Sturmian bounds for H₈⁷⁺ as a tetrahedron with a larger concentric tetrahedron

Nuclei 1–4 (charge 1) are 0.96 from the origin along (1,1,1), (1,−1,−1), (−1,1,−1) and (−1,−1,1); nuclei 5–8 (charge 1) are 1.92 from the origin along (1,1,1), (1,−1,−1), (−1,1,−1) and (−1,−1,1). They are held fixed. An electron in ℝ³, at distances r₁, …, r₈ from them, has H = −½Δ − 1/r₁ − … − 1/r₈ in atomic units. We enclose its ground energy E.

Bounds are rounded outwards (lower ones down, upper ones up), and the ratios Mv/v up for E's lower bound and down for its upper one. Gaps and percentages of −E come from the printed bounds.

The point group Td makes the sites within {1–4} and {5–8} equivalent. The table gives the distances Rᵢⱼ, the potential of the other charges Zⱼ, and ⟨H⟩ (rounded up) in each nucleus's own 1s orbital. Distances, overlaps and matrices are shown rounded, but used unrounded.
site | to 1 | to 2 | to 3 | to 4 | to 5 | to 6 | to 7 | to 8 | Σ Zⱼ/Rᵢⱼ | 1s energy
1 | 0 | 1.57 | 1.57 | 1.57 | 0.96 | 2.42 | 2.42 | 2.42 | 4.20 | −4.15
5 | 0.96 | 2.42 | 2.42 | 2.42 | 0 | 3.14 | 3.14 | 3.14 | 3.24 | −3.39
Site 1 gives E ≤ −4.15, and merging all 8 units of charge gives E ≥ −32.

In the inner product of −½Δ + k²/2, k/rᵢ = Σₙ Pᵢₙ/n, where Pᵢₙ projects on the n² Sturmians of shell n about site i (hydrogen orbitals, all with exponent k). So H ≥ −k²/2 exactly when K = Σ ZᵢPᵢₙ/n is at most k (Birman–Schwinger). Past shell N, replacing 1/n by 1/(N+1) raises K and gives a lower bound on E, while replacing it by 0 gives an upper bound. As Σₙ Pᵢₙ = 1, either leaves a finite matrix.

For N = 1, K ≤ 4 + ½Σ ZᵢPᵢ₁, and that sum's nonzero eigenvalues are those of Mᵢⱼ = S(Rᵢⱼ)Zⱼ, with the overlap S(R) = (1+kR)e^(−kR). For a positive v, the top one lies between the least and greatest (Mv)ᵢ/vᵢ (Collatz–Wielandt). At k = 4.6, S(0.96) = 0.065, S(1.57) = 0.0061 and the rest are under 0.0005. Here are M, with its columns summed over equivalent sites, and a v:
M | 1–4 | 5–8 | v | Mv/v
1 | 1.018 | 0.066 | 1 | 1.085
5 | 0.066 | 1.000 | 1 | 1.067
So K ≤ 4 + 1.085/2 ≤ 4.6, and E ≥ −10.58.
For the upper bound, K ≥ Σ ZᵢPᵢ₁. At k = 1.93, S(0.96) = 0.447, S(1.57) = 0.195, S(2.42) = 0.053 and S(3.14) = 0.017. Here are M, with its columns summed over equivalent sites, and a v:
M | 1–4 | 5–8 | v | Mv/v
1 | 1.586 | 0.608 | 3 | 1.991
5 | 0.608 | 1.050 | 2 | 1.961
So K reaches 1.961 ≥ 1.93, and E ≤ −1.86245.

For N = 2, K ≤ 8/3 + Σ Zᵢ(2Pᵢ₁/3 + Pᵢ₂/6). The ground state is positive, hence symmetric, which leaves 6 functions: the 1s, the 2s and the 2p that points away from the centroid, each summed over equivalent sites and divided by the root of their number. With w = kR, overlaps along a bond are e^(−w) times −2w²/3 (1s, 2s), 1+w−2w²/3+w³/3 (2s, 2s), 2w(1+w)/3 (1s, facing 2p), w(1+w−w²)/3 (2s, facing 2p), 1+w−w³/3 (parallel 2pσ) and 1+w+w²/3 (2pπ). At k = 3.55, let G be the Gram matrix, and d be 3.55 − 8/3 divided by 2Zᵢ/3 or Zᵢ/6. Then G ≤ diag(d) proves K ≤ k.
G | 1s on 1–4 | 2s on 1–4 | 2p on 1–4 | 1s on 5–8 | 2s on 5–8 | 2p on 5–8 | d
1s on 1–4 | 1.075 | −0.237 | −0.228 | 0.151 | −0.284 | −0.360 | 1.325
2s on 1–4 | −0.237 | 1.498 | 0.425 | −0.284 | 0.423 | 0.367 | 5.3
2p on 1–4 | −0.228 | 0.425 | 1.454 | 0.311 | −0.203 | −0.216 | 5.3
1s on 5–8 | 0.151 | −0.284 | 0.311 | 1.001 | −0.004 | −0.003 | 1.325
2s on 5–8 | −0.284 | 0.423 | −0.203 | −0.004 | 1.017 | 0.015 | 5.3
2p on 5–8 | −0.360 | 0.367 | −0.216 | −0.003 | 0.015 | 1.014 | 5.3
diag(d) − G has the positive pivots 0.250, 3.58, 3.52, 0.179, 3.46 and 2.82, so E ≥ −6.30125.

More shells, with k tuned, give these bounds in interval arithmetic. Only functions invariant under Td are needed, as the ground state is positive.
N | functions | tail 8/(N+1) | lower | upper | gap/(−E) | time
1 | 2 | 4 | −10.4 | −1.9 | 174% | 20 ms
2 | 6 | 8/3 | −6.21 | −2.93 | 67% | 20 ms
3 | 12 | 2 | −5.20 | −3.89 | 27% | 10 ms
4 | 22 | 8/5 | −4.98 | −4.48 | 10% | 20 ms
6 | 54 | 8/7 | −4.912 | −4.861 | 1.0% | 20 ms
8 | 108 | 8/9 | −4.902 | −4.881 | 0.43% | 40 ms
12 | 300 | 8/13 | −4.8967 | −4.8912 | 0.11% | 0.1 s
16 | 642 | 8/17 | −4.8956 | −4.8931 | 0.051% | 0.4 s
20 | 1176 | 8/21 | −4.8952 | −4.8938 | 0.029% | 1.5 s
From N = 12 to 20 the gap falls like N^−2.7. The upper bound passes site 1's −4.15 by N = 4. An uncertified Ritz calculation in 380 Gaussians gives −4.8946.

A cut only misprices the weight beyond it. Here, uncertified, are the N = 20 trial state's weights ⟨Pᵢₙ⟩ in percent, the Gaussians' ⟨1/rᵢ⟩ = −∂E/∂Zᵢ, and the same derivative of the N = 2 lower bound.
site | n=1 | 2 | 3 | 4 | 5 | 6 | n>6 | ⟨1/rᵢ⟩ | at N=2
1 | 19.4 | 30.3 | 32.1 | 14.3 | 1.3 | 1.3 | 1.3 | 0.926 | 1.41
5 | 2.5 | 9.6 | 22.6 | 30.6 | 23.5 | 7.4 | 3.8 | 0.540 | 1.19
So ⟨−½Δ⟩ ≈ −4.895 + 4×0.926 + 4×0.540 ≈ 0.97. Cutting only some sites from 16 shells to 2 drops the lower bound from −4.896 to −5.622 for {5–8} (15% of −E) and −5.094 for {1–4} (4.0%).

Changing the charge of {5–8}, at N = 16:
charge | E
0.25 | [−3.2952, −3.2937]
0.5 | [−3.8251, −3.8233]
0.75 | [−4.3583, −4.3562]
1 | [−4.8956, −4.8931]
1.25 | [−5.4383, −5.4352]
1.5 | [−5.9886, −5.9842]
E is concave in it, with slope −4⟨1/r₅⟩. So the chords from 1 to 0.75 and 1.25 prove 0.53 ≤ ⟨1/r₅⟩ ≤ 0.546.